Ising network of seven spins with a staggered mode

With Pauli matrices X, Y, Z, and no cut-off on the quanta, whose energy is the unit,
H = h + a†a + gV(a + a†), g = 0.2,
h = 0.5(X₁ + X₂ + X₃ + X₄ + X₅ + X₆ + X₇) − 0.25(Z₁Z₂ + Z₂Z₃ + Z₂Z₅ + Z₂Z₆ + Z₂Z₇ + Z₃Z₄ + Z₃Z₅ + Z₄Z₅),
V = Z₁ − Z₂ + Z₃ − Z₄ + Z₅ + Z₆ + Z₇.
Enclose the lowest energy E.

Bounds are rounded outwards (lower ones down, upper ones up). Gaps come from the printed numbers.

h has the lowest level −3.821. With |A|² = A†A, dropping |a + gV|² leaves h − 0.04V² ≥ −4.084, where
V² = 7 − 2(Z₁Z₂ − Z₁Z₃ + Z₁Z₄ − Z₁Z₅ − Z₁Z₆ − Z₁Z₇ + Z₂Z₃ − Z₂Z₄ + Z₂Z₅ + Z₂Z₆ + Z₂Z₇ + Z₃Z₄ − Z₃Z₅ − Z₃Z₆ − Z₃Z₇ + Z₄Z₅ + Z₄Z₆ + Z₄Z₇ − Z₅Z₆ − Z₅Z₇ − Z₆Z₇).
The bound ignores the commutators
C = [h, V] = −i(Y₁ − Y₂ + Y₃ − Y₄ + Y₅ + Y₆ + Y₇),
D = [V, C] = −2(X₁ + X₂ + X₃ + X₄ + X₅ + X₆ + X₇),
C†C = 7 − 2(Y₁Y₂ − Y₁Y₃ + Y₁Y₄ − Y₁Y₅ − Y₁Y₆ − Y₁Y₇ + Y₂Y₃ − Y₂Y₄ + Y₂Y₅ + Y₂Y₆ + Y₂Y₇ + Y₃Y₄ − Y₃Y₅ − Y₃Y₆ − Y₃Y₇ + Y₄Y₅ + Y₄Y₆ + Y₄Y₇ − Y₅Y₆ − Y₅Y₇ − Y₆Y₇).

Eigenstates have ⟨[H, Va]⟩ = ⟨(C − V)a − gV²⟩ = 0. Adding cg times this and its adjoint turns the square into |a + g(1 − c)V − gcC|², and leaves h − g²[(1 + c²)V² − c(1 − c)D + c²C†C]. Its lowest level, a lower bound on E for any c, is at least −4.046 at c = 0.1, −4.036 at 0.15, −4.030 at 0.2, −4.030 at 0.25 and −4.036 at 0.3 (near the best of eleven values tried, 70 ms in all). For c = 0.2 the operator is
h − 0.0416V² + 0.0064D − 0.0016C†C = −0.3024 + 0.4872(X₁ + X₂ + X₃ + X₄ + X₅ + X₆ + X₇) + 0.0032(Y₁Y₂ − Y₁Y₃ + Y₁Y₄ − Y₁Y₅ − Y₁Y₆ − Y₁Y₇ + Y₂Y₃ − Y₂Y₄ + Y₂Y₅ + Y₂Y₆ + Y₂Y₇ + Y₃Y₄ − Y₃Y₅ − Y₃Y₆ − Y₃Y₇ + Y₄Y₅ + Y₄Y₆ + Y₄Y₇ − Y₅Y₆ − Y₅Y₇ − Y₆Y₇) − 0.1668(Z₁Z₂ + Z₂Z₃ + Z₂Z₅ + Z₂Z₆ + Z₂Z₇ + Z₃Z₄ + Z₄Z₅) − 0.0832(Z₁Z₃ − Z₁Z₄ + Z₁Z₅ + Z₁Z₆ + Z₁Z₇ + Z₂Z₄ + Z₃Z₆ + Z₃Z₇ − Z₄Z₆ − Z₄Z₇ + Z₅Z₆ + Z₅Z₇ + Z₆Z₇) − 0.3332Z₃Z₅.

The adiabatic bound works with the coordinate q = (a + a†)/2 instead. The zero-point energy of an oscillator of frequency κ gives a†a ≥ (1 − κ²)q² − (1 − κ)/2, and what is left can be minimized at each q. The lowest level of h + 0.4qV is concave in q, so it lies above its chords, and its slope is at most 2.8 in size. At q = 0, ±0.2, …, ±1.6 it is at least −3.821, −3.868, −3.987, −4.156, −4.36, −4.595, −4.856, −5.142, −5.45. With κ = 0.5 the worst piece is −3.544 − 1.02q + 0.75q² − 0.25, at q ≈ 0.680, so E ≥ −4.141. A finer and wider grid gives −4.137 at κ = 0.5, and a coherent state at q = 0.3 gives E ≤ −3.829.

Ritz gives −3.934 with 1 quantum, −3.9603 with 2 and −3.96729 with 4. From below, E ≥ x if every 128×128 pivot Fₙ = h + n − x − (n + 1)g²VFₙ₊₁⁻¹V is positive, where a completed square shows Fₙ ≥ n/2 for large n. With that and Ritz at 19 quanta, E is in [−3.9675156, −3.9675155] (0.3 s). Relative to the shift from h's level (≈ 0.147) the gaps are 79% (square), 43% (commutator) and 115% (adiabatic).

uncertified means | h | V² | D | C†C
lowest level at c = 0 | −3.76 | 8.09 | 12.22 | 6.57
at c = 0.2 | −3.75 | 8.22 | 12.07 | 6.55
Ritz state, with ⟨a†a⟩ ≈ 0.14 | −3.71 | 7.67 | 11.75 | 8.26

As g varies, with the lower bounds on the left:
g | square | commutator (c) | adiabatic (κ) | E | coherent state
0.05 | −3.835 | −3.832 (0.25) | −3.841 (0.96) | [−3.828, −3.827] | −3.820
0.1 | −3.878 | −3.864 (0.25) | −3.898 (0.85) | [−3.851, −3.850] | −3.820
0.15 | −3.956 | −3.925 (0.25) | −3.993 (0.7) | [−3.893, −3.892] | −3.820
0.2 | −4.084 | −4.030 (0.2) | −4.137 (0.5) | [−3.968, −3.967] | −3.829
0.3 | −4.697 | −4.626 (0.15) | −4.817 (0.15) | [−4.464, −4.463] | −4.347
0.4 | −6.985 | −6.966 (0.05) | −7.344 (0.05) | [−6.880, −6.879] | −6.849